Temple and Lehmann bounds for a charge with two screening lengths in the s wave

In the continuum in three dimensions, H = −½∇² + V(r) in atomic units, with V(r) = −(30e^(−r) + 2e^(−10r))/r. Bound the lowest level E with ℓ = 0, using N-term polynomials in r times r e^(−30r) or in r² times r e^(−300r²) as reduced radial functions. Errors are relative to the binding energy.

Bounds are rounded outwards (lower ones down, upper ones up). Errors and the gap come from the printed numbers.

Temple's bound, E ≥ ⟨H⟩ − σ²/(ρ − ⟨H⟩) with σ² = ⟨H²⟩ − ⟨H⟩², follows from (H − E)(H − ρ) ≥ 0. It needs a ρ above ⟨H⟩ and no higher than the rest of this sector's spectrum. Interval arithmetic shows V ≥ −32/r. That Coulomb potential, a constant plus ½[−b/r] with b = 64, adds ½[−b²/(2n + 2)²] to that constant for n nodes. It therefore has its second level at ½[−(64/4)²] ≈ −128.0, so take ρ = −128. For reference, node counting gives −466.569342 < E < −466.569341. The tables give the N-term Ritz upper bound, that state's variance and Temple bound, and Lehmann's lower bound. Brackets give errors from the middle of the node count's interval.

For u = r e^(−30r), Hu/u = 30/r − 450 − 30e^(−r)/r − 2e^(−10r)/r. ⟨1/r⟩ = 30, ⟨e^(−r)/r⟩ = 108000/3721 ≈ 29.02446 and ⟨e^(−10r)/r⟩ = 1080/49 ≈ 22.04082, so ⟨H⟩ ≈ −464.815. The square is 900/r² − 27000/r + 202500 − 1800e^(−r)/r² + 27000e^(−r)/r + 900e^(−2r)/r² − 120e^(−10r)/r² + 1800e^(−10r)/r + 120e^(−11r)/r² + 4e^(−20r)/r², so ⟨H²⟩ ≈ 1620000.0 − 810000.0 + 202500.0 − 3186885.2 + 783660.3 + 1567741.9 − 185142.9 + 39673.5 + 182535.2 + 5400.0 ≈ 219483 and σ² ≈ 3430. Temple subtracts 3430/336.8 ≈ 10.18.
With u normalized and ru added, the matrices of 1, H and H² are S ≈ [[1, 0.05], [0.05, 0.00333333]], H ≈ [[−464.815, −22.3081], [−22.3081, −0.958009]] and G ≈ [[219483, 11744], [11744, 1129.65]]. From the unrounded entries, Ritz's equation is λ² + 331.89787λ − 62825.849 ≈ 0. Lehmann's bound, the best Temple bound in the span, is the root below ρ of det(G − ρH − λ(H − ρS)), here λ² − 1908.0046λ − 1107970.1 ≈ 0.
N | Ritz | its σ² | its Temple bound | Lehmann
1 | −464.8 (0.38%) | 3430 | −475.0 (1.8%) | −475.0 (1.8%)
2 | −466.556 (0.0029%) | 57.5 | −466.73 (0.034%) | −466.593 (0.0051%)
3 | −466.56918 (0.000035%) | 1.15 | −466.5726 (0.00070%) | −466.56973 (0.000083%)
4 | −466.5693383 (6.9×10⁻⁷%) | 0.0330 | −466.569436 (0.000020%) | −466.569353 (2.5×10⁻⁶%)
At N = 4, the Ritz state's innermost 1% of probability carries 83% of σ², and its outermost 1% carries 3%.

For u = r e^(−300r²), Hu/u = 900 − 180000r² − 30e^(−r)/r − 2e^(−10r)/r. ⟨r²⟩ = 1/400 = 0.0025, ⟨e^(−r)/r⟩ ≈ 26.66215 and ⟨e^(−10r)/r⟩ ≈ 19.58242, so ⟨H⟩ ≈ −389.029. The square is 810000 − 324000000r² + 32400000000r⁴ − 54000e^(−r)/r + 10800000r e^(−r) + 900e^(−2r)/r² − 3600e^(−10r)/r + 720000r e^(−10r) + 120e^(−11r)/r² + 4e^(−20r)/r², so ⟨H²⟩ ≈ 810000 − 810000 + 337500 − 1439756 + 471322 + 1031995 − 70497 + 19644 + 113711 + 3196 ≈ 467115 and σ² ≈ 315770. Temple subtracts 315770/261.03 ≈ 1209.7.
Adding r²u gives S ≈ [[1, 0.0025], [0.0025, 0.0000104167]], H ≈ [[−389.029, −0.988795], [−0.988795, −0.00102671]] and G ≈ [[467115, 648.593], [648.593, 3.01754]]. From the unrounded entries, Ritz's equation is λ² + 32.4308λ − 138791 ≈ 0. Lehmann's is λ² + 138.158λ − 1767270 ≈ 0.
N | Ritz | its σ² | its Temple bound | Lehmann
1 | −389 (17%) | 315800 | −1599 (243%) | −1599 (243%)
2 | −389 (17%) | 310300 | −1578 (238%) | −1401 (200%)
3 | −433.5 (7.1%) | 292800 | −1392 (198%) | −1060 (127%)
4 | −435 (6.8%) | 304000 | −1426 (206%) | −1017 (118%)
6 | −447.6 (4.1%) | 302000 | −1393 (199%) | −889 (91%)
8 | −453.2 (2.9%) | 296800 | −1366 (193%) | −821 (76%)
At N = 8 (1.5 s), the Ritz state's innermost 1% of probability carries 82% of σ², and its outermost 1% carries 1%.

With ρ = −128, the tables give at best −466.569353 ≤ E ≤ −466.5693383, a gap of 3.2×10⁻⁶%.